Ising model on the ABC-stacked triangular lattice, with J₁, J₂, J₃, J₄, J₅ and J₇′

The infinite ABC-stacked triangular lattice consists of the integer points (x, y, z) with x − y ≡ z mod 3, with metric R² = x² + xy + y² + 4z². Each site has a spin σ = ±1, and H = Σ J σᵢσⱼ, counting each pair once, with couplings labelled by symmetry class.

class | R² | example | pairs per site
1 | 3 | (0,0,0) to (1,1,0) | 3
2 | 5 | (0,0,0) to (1,0,1) | 3
3 | 8 | (0,0,0) to (0,2,1) | 3
4 | 9 | (0,0,0) to (3,0,0) | 3
5 | 11 | (0,0,0) to (2,1,1) | 6
7′ | 17 | (0,0,0) to (0,1,2), Δz = ±2 | 3

Bound the ground-state energy per site, E₀, for (J₁, J₂, J₃, J₄, J₅, J₇′) = (4, 2, 1, −1, 1, 1), (4, −2, −1, 1, −1, −1) and (4, −1, 2, −2, 2, 2).

With spatial averages C = ⟨σᵢσⱼ⟩, the energy per site is E = 3J₁C₁ + 3J₂C₂ + 3J₃C₃ + 3J₄C₄ + 6J₅C₅ + 3J₇′C₇′. An inequality that holds in every state of a small cluster can be averaged over all the cluster's symmetry images. That makes it a linear constraint on these moments in any configuration, periodic or not. Below, a, b, c, … are the values on a cluster's sites, in order, and brackets give the classes of their pairs. Each step adds a constraint that the last optimum violates, and minimizes E again. The steps were picked from a wider search, with the final certificate known.

For (4, 2, 1, −1, 1, 1), E = 12C₁ + 6C₂ + 3C₃ − 3C₄ + 6C₅ + 3C₇′. Term by term, E ≥ −33 at the moments (C₁, C₂, C₃, C₄, C₅, C₇′) = (−1, −1, −1, 1, −1, −1).
On the equilateral triangle a (2,−1,0), b (0,0,0), c (1,1,0) [all pairs in class 1], ⟨(a+b+c)²⟩ = 3 + 6C₁ ≥ 1, as the sum is odd, so L₁ = 1 + 3C₁ ≥ 0. It was −2 at the last optimum; now linear programming gives E ≥ −25 at (−1/3, −1, −1, 1, −1, −1).
On the triangle a (1,2,−1), b (0,0,0), c (2,1,1) [ab, bc in class 5; ac in 7′], (a+b+c)² ≥ 1 gives L₂ = 1 + 2C₅ + C₇′ ≥ 0. It was −2; now E ≥ −19 at (−1/3, −1, −1, 1, −1, 1).
On (0,0,0), (1,1,0), (1,0,1) [ab in 1; ac, bc in 2], (a+b+c)² ≥ 1 gives L₃ = 1 + C₁ + 2C₂ ≥ 0. It was −4/3; now E ≥ −15 at (−1/3, −1/3, −1, 1, −1, 1).
On (0,0,0), (2,1,1), (0,2,1) [bc in 1; ac in 3; ab in 5], (a+b+c)² ≥ 1 gives L₄ = 1 + C₁ + C₃ + C₅ ≥ 0. It was −4/3; now E ≥ −14 at (−1/3, −1/3, −2/3, 1, 0, −1).
On (0,0,0), (1,1,0), (0,1,2) [ab in 1; ac, bc in 7′], (a+b+c)² ≥ 1 gives L₅ = 1 + C₁ + 2C₇′ ≥ 0. It was −4/3; now E ≥ −13 at (−1/3, −1/3, −1/3, 1, −1/3, −1/3).
On a (2,−1,0), b (0,0,0), c (1,1,0), d (2,1,1), e (0,2,1) [ab, ac, bc, de in 1; cd, ce in 2; ad, be in 3; ae, bd in 5], ⟨(a+b+c+d+e)²⟩ = 5 + 8C₁ + 4C₂ + 4C₃ + 4C₅ ≥ 1, so L₆ = 1 + 2C₁ + C₂ + C₃ + C₅ ≥ 0. It was −2/3; now E ≥ −11 at (−1/3, −1/3, 1/3, 1, −1/3, −1/3).
On (0,0,0), (3,0,0), (0,2,1) [ac in 3; ab in 4; bc in 5], (b+c−a)² ≥ 1 gives L₇ = 1 − C₃ − C₄ + C₅ ≥ 0. It was −2/3; now E ≥ −10 at (−1/3, −1/3, 0, 1, 0, −1/3).
On a (0,0,0), b (1,1,0), c (−1,2,0), d (1,0,1), e (2,1,1), f (0,2,1), g (0,1,2) [ab, ac, bc, de, df, ef in 1; ad, bd, be, bf, cf, dg, fg in 2; af, cd, eg in 3; ae, ce in 5; ag, bg, cg in 7′], ⟨(a+b+c+d+e+f+g)²⟩ = 7 + 12C₁ + 14C₂ + 6C₃ + 4C₅ + 6C₇′ ≥ 1, so L₈ = 3 + 6C₁ + 7C₂ + 3C₃ + 2C₅ + 3C₇′ ≥ 0. It was −7/3; now E ≥ −83/9 at (−1/3, 5/27, −7/27, 1, −7/27, −1/3).
On (0,0,0), (0,3,0), (1,0,1) [ac in 2; ab in 4; bc in 5], (b+c−a)² ≥ 1 gives L₉ = 1 − C₂ − C₄ + C₅ ≥ 0. It was −4/9; now E ≥ −25/3 at (−1/3, −1/9, −1/9, 1, −1/9, 1/9).
The certificate is E + 25/3 = (4/3)L₁ + L₆ + L₇ + L₈ + 2L₉, in which no term is negative. From above, a search of periodic cells suggests σ = −1 only where 2x + z ≡ 0, 1, 3 mod 6 (6-site cell). Per cell 12 of 18, 10 of 18, 10 of 18, 0 of 18, 20 of 36 and 8 of 18 pairs are antiparallel, which matches the optimum, so E₀ = −25/3.
Relative to the ordering energy (a uniformly random configuration’s energy minus this one’s), 25/3, the gap went 296%, 200%, 128%, 80%, 68%, 56%, 32%, 20%, 11%, 0, and dropping one constraint reopens it to 24% (L₁), 8.0% (L₆), 11% (L₇), 20% (L₈) or 11% (L₉). For general couplings the multipliers are (3J₁ − 2J₂ − 2J₃ − 4J₅ + 2J₇′)/3 on L₁, J₂ + J₃ + 2J₅ − 4J₇′ on L₆, J₂ − 2J₃ + 2J₅ − J₇′ on L₇, J₇′ on L₈, J₃ + 2J₅ + 3J₇′ − 2J₂ on L₉ and J₂ + J₃ − 3J₄ − 4J₅ − 2J₇′ on (1 − C₄). Varying J₃ alone, the proof holds for 1 ≤ J₃ ≤ 3/2.

For (4, −2, −1, 1, −1, −1), E = 12C₁ − 6C₂ − 3C₃ + 3C₄ − 6C₅ − 3C₇′. With L₁ to L₉, E ≥ −25 at (−1/3, 1, 1, −1, 1, 1).
On the sites of L₇, (a+b−c)² ≥ 1 gives L₁₀ = 1 − C₃ + C₄ − C₅ ≥ 0. It was −2; now E ≥ −19 at (−1/3, 1, 1, 1, 1, 1).
On the sites of L₃, (a+b−c)² ≥ 1 gives L₁₁ = 1 + C₁ − 2C₂ ≥ 0. It was −4/3; now E ≥ −15 at (−1/3, 1/3, 1, 1, 1, 1).
On the sites of L₅, (a+b−c)² ≥ 1 gives L₁₂ = 1 + C₁ − 2C₇′ ≥ 0. It was −4/3; now E ≥ −13 at (−1/3, 1/3, 1, 1, 1, 1/3).
On (0,0,0), (−1,2,0), (2,1,1) [ab in 1; ac, bc in 5], (a+b−c)² ≥ 1 gives L₁₃ = 1 + C₁ − 2C₅ ≥ 0. It was −4/3; now E ≥ −11 at (−1/3, 1/3, 1, 1/3, 1/3, 1/3).
On a (2,−1,0), b (0,0,0), c (3,0,0), d (1,1,0), e (0,2,1) [ab, ac, ad, bd, cd in 1; de in 2; be in 3; bc in 4; ae, ce in 5], ⟨(a+b+c+d−e)²⟩ = 5 + 10C₁ − 2C₂ − 2C₃ + 2C₄ − 4C₅ ≥ 1, so L₁₄ = 2 + 5C₁ − C₂ − C₃ + C₄ − 2C₅ ≥ 0. It was −4/3; now E ≥ −9 at (0, 1/2, 1, 1/2, 1/2, 1/2).
On a (0,0,0), b (−2,1,0), c (1,1,0), d (−1,2,0), e (0,−1,1), f (1,0,1), g (0,2,1) [ab, ac, ad, bd, cd, ef, fg in 1; ae, af, cf, cg, dg in 2; ag, be, df in 3; bc, eg in 4; bf, bg, ce, de in 5], ⟨(a+b+c+d−e−f−g)²⟩ = 7 + 14C₁ − 10C₂ − 6C₃ + 4C₄ − 8C₅ ≥ 1, so L₁₅ = 3 + 7C₁ − 5C₂ − 3C₃ + 2C₄ − 4C₅ ≥ 0. It was −7/2; now E ≥ −36/5 at (−1/5, 1/5, −1, −1, 2/5, 2/5).
On (0,0,0), (3,0,0), (0,3,0) [all pairs in class 4], (a+b+c)² ≥ 1 gives L₁₆ = 1 + 3C₄ ≥ 0. It was −2; now E ≥ −7 at (−1/3, 1/3, −1, −1/3, 1/3, 1/3).
On a (0,0,0), b (1,1,0), c (−1,2,0), d (0,−1,1), e (0,1,2), add these lines, whose means follow the arrows:
  ab + ac + bc → 3C₁
  −ad → −C₂
  de → C₃
  −(bd + cd) → −2C₅
  −(ae + be + ce) → −3C₇′
Over 2⁵ states the least sum is −2, so L₁₇ = 2 + 3C₁ − C₂ + C₃ − 2C₅ − 3C₇′ ≥ 0. It was −2; now E ≥ −6 at (−1/3, 0, 0, −1/3, 0, 1/3).
The certificate is E + 6 = (1/12)L₁ + (3/4)L₁₂ + (1/2)L₁₄ + L₁₅ + (1/6)L₁₆ + (1/2)L₁₇. Take σ = −1 only where 2y + z ≡ 0, 1 mod 4 (4-site cell). Per cell 8 of 12, 6 of 12, 6 of 12, 8 of 12, 12 of 24 and 4 of 12 pairs are antiparallel, which matches the optimum, so E₀ = −6.
Relative to the ordering energy, 6, the gap went 317%, 217%, 150%, 117%, 83%, 50%, 20%, 17%, 0, and dropping one constraint reopens it to 0.30% (L₁), 17% (L₁₂), 3.3% (L₁₄), 50% (L₁₅), 5.5% (L₁₆) or 17% (L₁₇). The simpler choice of σ = −1 only where x + z ≡ 0 mod 2 (2-site cell) has moments (−1/3, 1/3, −1, −1/3, 1/3, −1/3), so the certificate's nonzero term is L₁₂ = 4/3, and it lies (3/4)·(4/3) = 1 above the lower bound.

For (4, −1, 2, −2, 2, 2), E = 12C₁ − 3C₂ + 6C₃ − 6C₄ + 12C₅ + 6C₇′. With L₁ to L₁₇, E ≥ −15 at (−1/3, 1/3, −1, 1, 1/3, −1/3).
On a (0,1,−1), b (2,−1,0), c (0,0,0), d (−2,1,0), e (1,1,0), f (−1,2,0), g (0,3,0), k (1,0,1), l (−1,1,1), m (0,2,1), add:
  bc + be + cd + df + eg + fg + kl + km + lm → 9C₁
  ab + ad + ag + cm + el + fk → 6C₃
  −(bf + cg + de) → −3C₄
  bl + bm + dk + dm + gk + gl → 6C₅
  ak + al + am → 3C₇′
Over 2¹⁰ states the least sum is −7, so L₁₈ = 7 + 9C₁ + 6C₃ − 3C₄ + 6C₅ + 3C₇′ ≥ 0. It was −4; now E ≥ −13 at (−1/3, 1/3, 0, 1/3, −1/3, −1/3).
On a (2,−1,0), b (0,0,0), c (1,1,0), d (−1,2,0), e (0,−1,1), f (1,0,1), g (−1,1,1), k (2,1,1), l (0,2,1), m (1,−1,2), o (2,0,2), p (0,1,2), add:
  2(ab + ac + bc + mo + mp + op) → 12C₁
  −2(af + bf + cf + fm + fo + fp) − 3(dg + dl + gp + lp) → −24C₂
  3(ep + kp) − 3(ae + ak) → 0, in class 3
  −3(el + gk) − 6ad → −12C₄
  3(ag + al + de + dk) → 12C₅
  6dp + 2(am + ao + bm + bp + co + cp) → 18C₇′
  2(bo + cm) − 4ap → 0, in a further class 8, with R² = 20
Over 2¹² states the least sum is −18, so L₁₉ = 3 + 2C₁ − 4C₂ − 2C₄ + 2C₅ + 3C₇′ ≥ 0. It was −4/3; now E ≥ −63/5 at (−1/3, 1/15, 1/15, 7/15, −7/15, −1/15).
On a (2,0,−1), b (0,1,−1), c (1,2,−1), d (2,−1,0), e (0,0,0), f (3,0,0), g (−1,2,0), k (2,2,0), l (0,3,0), m (3,−1,1), o (1,0,1), p (−1,1,1), r (2,1,1), s (0,2,1), t (1,3,1), add:
  2(ab + ac + bc + df + eg + kl + or + os + rs) − 2(de + fk + gl) → 12C₁
  −(do + eo + fr + gs + kr + ls) − 2(ad + af + be + bg + ck + cl + dm + ep + fm + gp + kt + lt) → −30C₂
  2(ae + ak + bd + bl + cf + cg) − (dr + es + fo + go + ks + lr) → 6C₃
  −2(ms + ot + pr) − 3(dg + dk + ef + el + fl + gk) → −24C₄
  3(ds + er + fs + gr + ko + lo) + 2(dp + em + ft + gt + km + lp) + ag + al + bf + bk + cd + ce → 36C₅
  2(am + ao + ar + bo + bp + bs + cr + cs + ct) → 18C₇′
Over 2¹⁵ states the least sum is −30, so L₂₀ = 5 + 2C₁ − 5C₂ + C₃ − 4C₄ + 6C₅ + 3C₇′ ≥ 0. It was −4/5; now E ≥ −83/7 at (−1/3, 1/9, −5/63, 11/63, −23/63, −17/63).
On a (2,−1,0), b (0,0,0), c (3,0,0), d (1,1,0), e (−1,2,0), f (2,2,0), g (0,3,0), k (3,−1,1), l (1,0,1), m (−1,1,1), o (2,1,1), p (0,2,1), r (1,3,1), s (2,0,2), t (0,1,2), u (1,2,2), add:
  5(st + su + tu) + 4(kl + ko + lm + mp + or + pr) + 2(ac + ad + bd + be + cd + de + df + dg + fg) + lo + lp + op → 60C₁
  dl + do + dp + ks + ls + lt + mt + os + ou + pt + pu + ru − 3(ak + bm + ck + em + fr + gr) → −6C₂
  4(dk + dm + dr + lu + ot + ps) − 2(ao + bp + cl + el + fp + go) → 12C₃
  −3(ae + af + bc + bg + cg + ef + kp + lr + mo) → −27C₄
  5(am + bk + cr + er + fk + gm) + 4(kt + ku + ms + mu + rs + rt) + 3(ap + bo + cp + eo + fl + gl) → 72C₅
  5(ds + dt + du) + 3(as + bt + cs + et + fu + gu) → 33C₇′
Over 2¹⁶ states the least sum is −52, so L₂₁ = 52 + 60C₁ − 6C₂ + 12C₃ − 27C₄ + 72C₅ + 33C₇′ ≥ 0. It was −200/21; now E ≥ −757/67 at (−1/3, 1/3, −19/67, 17/201, −61/201, −5/67).
On a (2,0,−1), b (0,1,−1), c (1,2,−1), d (2,−1,0), e (0,0,0), f (3,0,0), g (1,1,0), k (−1,2,0), l (2,2,0), m (0,3,0), o (3,−1,1), p (1,0,1), r (−1,1,1), s (2,1,1), t (0,2,1), u (1,3,1), add:
  6(ab + ac + bc + df + ek + lm) + 5(ps + pt + st) + op + os + pr + rt + su + tu − 6(de + fl + km) → 39C₁
  −2(dp + ep + fs + kt + ls + mt) − 4(ag + bg + cg + gp + gs + gt) − 5(ad + af + be + bk + cl + cm) − 6(do + er + fo + kr + lu + mu) → −102C₂
  5(ae + al + bd + bm + cf + ck) − 4(ds + et + fp + kp + lt + ms) → 6C₃
  −6(ot + pu + rs) − 7(dk + dl + ef + em + fm + kl) → −60C₄
  7(dt + es + ft + ks + lp + mp) + 6(dr + eo + fu + ku + lo + mr) + ak + am + bf + bl + cd + ce → 84C₅
  6(ao + ap + as + bp + br + bt + cs + ct + cu) → 54C₇′
Over 2¹⁶ states the least sum is −79, so L₂₂ = 79 + 39C₁ − 102C₂ + 6C₃ − 60C₄ + 84C₅ + 54C₇′ ≥ 0. It was −288/67; now E ≥ −79/7 at (−1/3, 1/21, −1/7, 17/21, −1/21, −1/7).
The certificate is E + 79/7 = (1/48)L₁ + (17/21)L₁₈ + (1/14)L₁₉ + (23/56)L₂₀ + (5/84)L₂₁ + (1/336)L₂₂. Take σ = −1 only where 3y + 2z ≡ 0, 1, 2, 5, 6, 10, 11 mod 14 (14-site cell). Per cell 28 of 42, 20 of 42, 24 of 42, 4 of 42, 44 of 84 and 24 of 42 pairs are antiparallel, which matches the optimum, so E₀ = −79/7.
Relative to the ordering energy, 79/7, the gap went 33%, 15%, 12%, 5.1%, 0.11%, 0, and dropping one constraint reopens it to 0.031% (L₁), 12% (L₁₈), 0.083% (L₁₉), 2.3% (L₂₀), 4.6% (L₂₁) or 0.11% (L₂₂). As C₄ = 17/21 − (83/72)L₁ + (13/63)L₁₈ − (20/21)L₁₉ − (229/84)L₂₀ + (5/126)L₂₁ + (85/504)L₂₂, any configuration within ε of E₀ has 17/21 − (166/3)ε ≤ C₄ ≤ 17/21 + (170/3)ε.

The searches whose results were kept took 4 s.